O(4) quantum rotors on the hyperkagome lattice

Each site of the infinite hyperkagome lattice (corner-sharing triangles in three dimensions) has a unit vector n with 4 components, whose squared angular momentum L² has levels l(l + 2). A site has 4 neighbours.
H = ½ Σ L_i² − 8 Σ_⟨ij⟩ n_i·n_j.
Bound the ground-state energy per site, e.

Bounds are rounded outwards (lower ones down, upper ones up). Gaps come from the printed bounds.

Write the coupling as −16n·γn, where the matrix γ has 1/4 on bonds. Then −1 ≤ γ ≤ 1, and dropping L² gives e ≥ −16. Next give each bond the share |γ_ij| of its ends' kinetic energy. Its ground state is rotation invariant, and there it is |γ_ij| times the pendulum L² − 32 cos θ, with cos θ = n_i·n_j, which is tridiagonal on the zonal harmonics C_l, since cos θ C_l = ((l + 2)C_(l+1) + l C_(l−1))/(2l + 2). Its off-diagonal entries are negative, so putting any positive numbers in place of the C_l bounds it by the least ratio of a row's value to its C_l. Successive ratios C_l/C_(l−1) = 0.667, 0.514, 0.401, 0.318, 0.26, 0.269, 1, 1, … give at least −21.35. The shares add up to ½ per site, so e ≥ −10.675.

Completing a square gives L_i² ≥ div F_i − F_i² for any tangent field F_i. For a matrix B = b(γ), let F_i be the part of (Bn)_i tangent to the sphere, and s = n_i·(Bn)_i. Then L_i² ≥ 3(B_ii − s) + s² − (Bn)_i², and s² − 3s ≥ −9/4. What is left of H is a quadratic form in unit vectors, which its extreme eigenvalue bounds, so
e ≥ (3/2) tr b − 9/8 − ½ max(b² + 32γ),
with the trace taken per site and the maximum over −1 ≤ γ ≤ 1. Closed walks give tr γ² = 4/4² = 1/4, tr γ³ = 4/4³ = 1/16, tr γ⁴ = 28/4⁴, tr γ⁵ = 60/4⁵ and tr γ⁶ = 260/4⁶, while tr γ = 0.
b = 4.42 − 3.62γ has tr b = 4.42 and b² + 32γ = 19.5364 − 0.0008γ + 13.1044γ² ≤ 32.642, so e ≥ −10.816.
b = 5.59 − 3.43γ − 1.81γ² has tr b = 5.1375 and b² + 32γ = 31.2481 − 6.3474γ − 8.4709γ² + 12.4166γ³ + 3.2761γ⁴ ≤ 32.125, so e ≥ −9.482.
b = 5.66 − 2.94γ − 1.51γ² − 0.91γ³ has tr b ≈ 5.22563 and b² + 32γ = 32.0356 − 1.2808γ − 8.4496γ² − 1.4224γ³ + 7.6309γ⁴ + 2.7482γ⁵ + 0.8281γ⁶ ≤ 32.09, so e ≥ −9.332.
The spherical model's b = √(32 − 32γ) has tr b ≥ 5.3983 by Gauss quadrature, so e ≥ −9.028, which is the spin-wave energy less 9/8, but for rounding and the error of that quadrature.

From above, independent rotors with |ψ|² = exp(κ cos θ) have ⟨cos θ⟩ = m(κ) = I₂(κ)/I₁(κ) and energy (3/8)κm − 16m². At κ = 10, m = 0.854185 and e ≤ −8.470. If |ψ|² is the distribution of the directions of correlated Gaussian vectors, the bound is only −7.322.

The table collects the lower bounds, by the degree of b. Gaps to −8.470 are relative to the best trial state's zero-point energy, −8.470 + 16 = 7.530.
method | e ≥ | gap | seconds
single bonds | −10.675 | 29% | –
degree 1 | −10.816 | 31% | 0.002
degree 2 | −9.482 | 13% | 0.003
degree 3 | −9.332 | 11% | 0.004
degree 5 | −9.117 | 8.6% | 0.01
degree 8 | −9.043 | 7.6% | 0.04
square root | −9.028 | 7.4% | 0.07
So −9.028 ≤ e ≤ −8.470. Second-order perturbation theory gives −(2 × 64)/12 ≈ −10.667, below the proved floor. Spin waves give −16 + 3/2 × 5.399 ≈ −7.90, above a trial state.

With the coupling scaled, and the better lower bound's gap relative to the size of the upper bound:
factor | e ≥ (bonds) | e ≥ (square root) | e ≤ | state | gap
1/8 | −0.551 | −0.263 | −0.147 | Gaussian | 79%
1/4 | −1.67 | −1.08 | −0.74 | product | 46%
1/2 | −4.43 | −3.40 | −2.96 | product | 15%
2 | −24.20 | −21.68 | −20.95 | product | 3.5%
4 | −52.70 | −48.93 | −47.97 | product | 2.0%
16 | −233.00 | −224.74 | −223.00 | product | 0.78%